⁶⁶Ni in the p3/2–f5/2–p1/2–g9/2 shell model with a contact force

⁶⁶Ni is modelled as ten neutrons outside an inert ⁵⁶Ni core, in the finite basis of the orbits 1p3/2, 0f5/2, 1p1/2 and 0g9/2 at ε = 0, 0.8, 1.1 and 3.5 MeV. They interact only through the contact force −C b³ δ(r₁ − r₂), for oscillator orbitals of length b, with C = 60 MeV. Bound the ground-state energy E, the lowest of 47,722 levels.

After allowing for any numerical error, bounds are rounded outwards (lower ones down, upper ones up). Gaps come from the printed numbers, and each set of other percentages is rounded to sum to 100%, counting any unlisted rest.

Some diagonal elements of the interaction V, in MeV:
p3/2–p3/2, J = 0, 2: −2.16, −0.43
p3/2–f5/2, J = 1…4: 0, −0.14, 0, −0.47
p3/2–p1/2, J = 1, 2: 0, −0.86
f5/2–f5/2, J = 0, 2, 4: −2.19, −0.50, −0.21
f5/2–p1/2, J = 2, 3: −0.49, 0
p1/2–p1/2, J = 0: −1.08
Between J = 0 pairs in p3/2, f5/2, p1/2, g9/2, V ≈ [−2.16, −1.01, −1.53, −1.21; −1.01, −2.19, −0.71, −2.35; −1.53, −0.71, −1.08, −0.85; −1.21, −2.35, −0.85, −2.87].

Average over all determinants of (p3/2)⁴ (f5/2)⁶. Pair counts times means of the unrounded V are 6·(−0.720) for p3/2–p3/2, 24·(−0.205) for p3/2–f5/2 and 15·(−0.438) for f5/2–f5/2. With Σε = 4.8, this centroid gives E ≤ −11.01.

H is the sum over 45 pairs of V + (ε₁ + ε₂)/9, whose lowest eigenvalues are at least −5.804 (J = 0⁺), −1.779 (J = 0⁺), −1.732 (J = 2⁺), −0.742 (J = 2⁺) and −0.613 (J = 4⁺). So E ≥ 45·(−5.804) ≥ −261.18. By Yang's bound one pair state holds at most 10·14/(2·22) = 35/11 pairs, so filling the multiplets gives E ≥ (35/11)·(−5.804) + (35/11)·(−1.779) + (175/11)·(−1.732) + (175/11)·(−0.742) + (75/11)·(−0.613) ≥ −67.67.

Minimizing ⟨H⟩ over two-body density matrices that obey necessary conditions gives a lower bound. Coupled to good angular momentum, the matrix has 65 entries. D, Q and G require ⟨O†O⟩ ≥ 0 for O = aa, a†a† and a†a, and T1 and T2 require ⟨O†O + OO†⟩ ≥ 0 for a†a†a† and a†a†a, in blocks labelled by the rank and parity of O. Where a row's optimum clearly violates a block not yet imposed, one is named.
conditions | blocks, largest size | E ≥ | gap | violated eigenvalue | time
D | 13, 6 | −261.151 | 3707% | G(1⁺): −4.7 | 20 ms
DQ | 26, 6 | −260.290 | 3694% | G(1⁺): −4.0 | 40 ms
DG | 29, 9 | −18.118 | 8.2% | Q(0⁺): −0.10 | 60 ms
DQG | 42, 9 | −18.098 | 7.9% | T2(3/2⁻): −0.055 | 70 ms
+T1 | 63, 16 | −18.047 | 7.1% | T2(5/2⁻): −0.028 | 0.1 s
+T2 | 88, 50 | −17.653 | 1.1% | – | 0.8 s
From above, Hartree–Fock (0.1 s) gives −12.483, seniority 0 (23 states, 10 ms) gives −17.517 and diagonalization in the better parity sector (23,884 states, 0.9 s) gives −17.580. So −17.653 ≤ E ≤ −17.580 MeV, with the lower bound from the +T2 row, whose own certificate isn't printed. Gaps to that upper bound are shares of 6.570 MeV, the trial state's gain below the centroid.

In the trial state, the DQG certificate's squares make up its gap of 0.518 MeV (D 57%, G 41%, Q 2%). Of its 16 G blocks, these matter most. Listed, from unrounded values, are the lowest eigenvalue at the DQ optimum, the MeV lost if the block is dropped, its squares' value in the trial state, and the main transitions in its leading square.
block | eigenvalue | loss | value | transitions
(1⁺) | −4.00 | 5.1 | 0.01 | 86% g9/2→g9/2, 11% p3/2→p3/2
(3⁺) | −4.00 | 0.67 | 0.02 | 95% g9/2→g9/2
(2⁻) | −3.58 | 0.12 | 0.03 | 85% g9/2→f5/2, 15% f5/2→g9/2
(3⁻) | −3.58 | 0.094 | 0.06 | 57% g9/2→p3/2, 32% g9/2→f5/2, 6% p3/2→g9/2
(5⁻) | −3.58 | 0.053 | 0.02 | 62% g9/2→f5/2, 23% g9/2→p3/2, 9% f5/2→g9/2
(4⁻) | −3.58 | 0.034 | 0.05 | 45% g9/2→p1/2, 33% g9/2→f5/2, 11% g9/2→p3/2
(2⁺) | −4.00 | 0.0092 | 0.02 | 35% p1/2→p3/2, 20% f5/2→p1/2, 16% p3/2→p1/2

The orbits' occupations (uncertified), and the number of pairs in the fullest J = 0 state, with I the total spin:
optimum | p3/2 | f5/2 | p1/2 | g9/2 | pairs | ⟨I²⟩
DQ | 2.00 | 3.00 | 1.00 | 4.00 | 45.00 | −1068.0
DQG | 3.42 | 3.86 | 1.50 | 1.22 | 2.26 | 0.0
+T1 | 3.44 | 3.87 | 1.49 | 1.20 | 2.27 | 0.0
+T2 | 3.42 | 3.89 | 1.48 | 1.21 | 2.27 | 0.2
Hartree–Fock | 4.00 | 4.00 | 2.00 | 0 | 1.00 | 5.0
seniority 0 | 3.40 | 3.85 | 1.47 | 1.28 | 2.32 | 0
diagonalization | 3.42 | 3.87 | 1.48 | 1.23 | 2.29 | 0

Neighbouring nuclei, with the same H, have these two lower bounds and upper bound:
nucleus | DQG | +T2 | E ≤
⁶⁴Ni | −14.90 | −14.64 | −14.59
⁶⁵Ni | −16.53 | −16.19 | −13.70
⁶⁶Ni | −18.10 | −17.66 | −17.58
⁶⁷Ni | −19.59 | −19.03 | −16.37
⁶⁸Ni | −20.87 | −20.26 | −20.14
Removing a neutron from ⁶⁶Ni changes E by 1.39 to 3.96 MeV. E(⁶⁵Ni) + E(⁶⁷Ni) − 2E(⁶⁶Ni) is between −0.06 and 5.25, which leaves its sign open.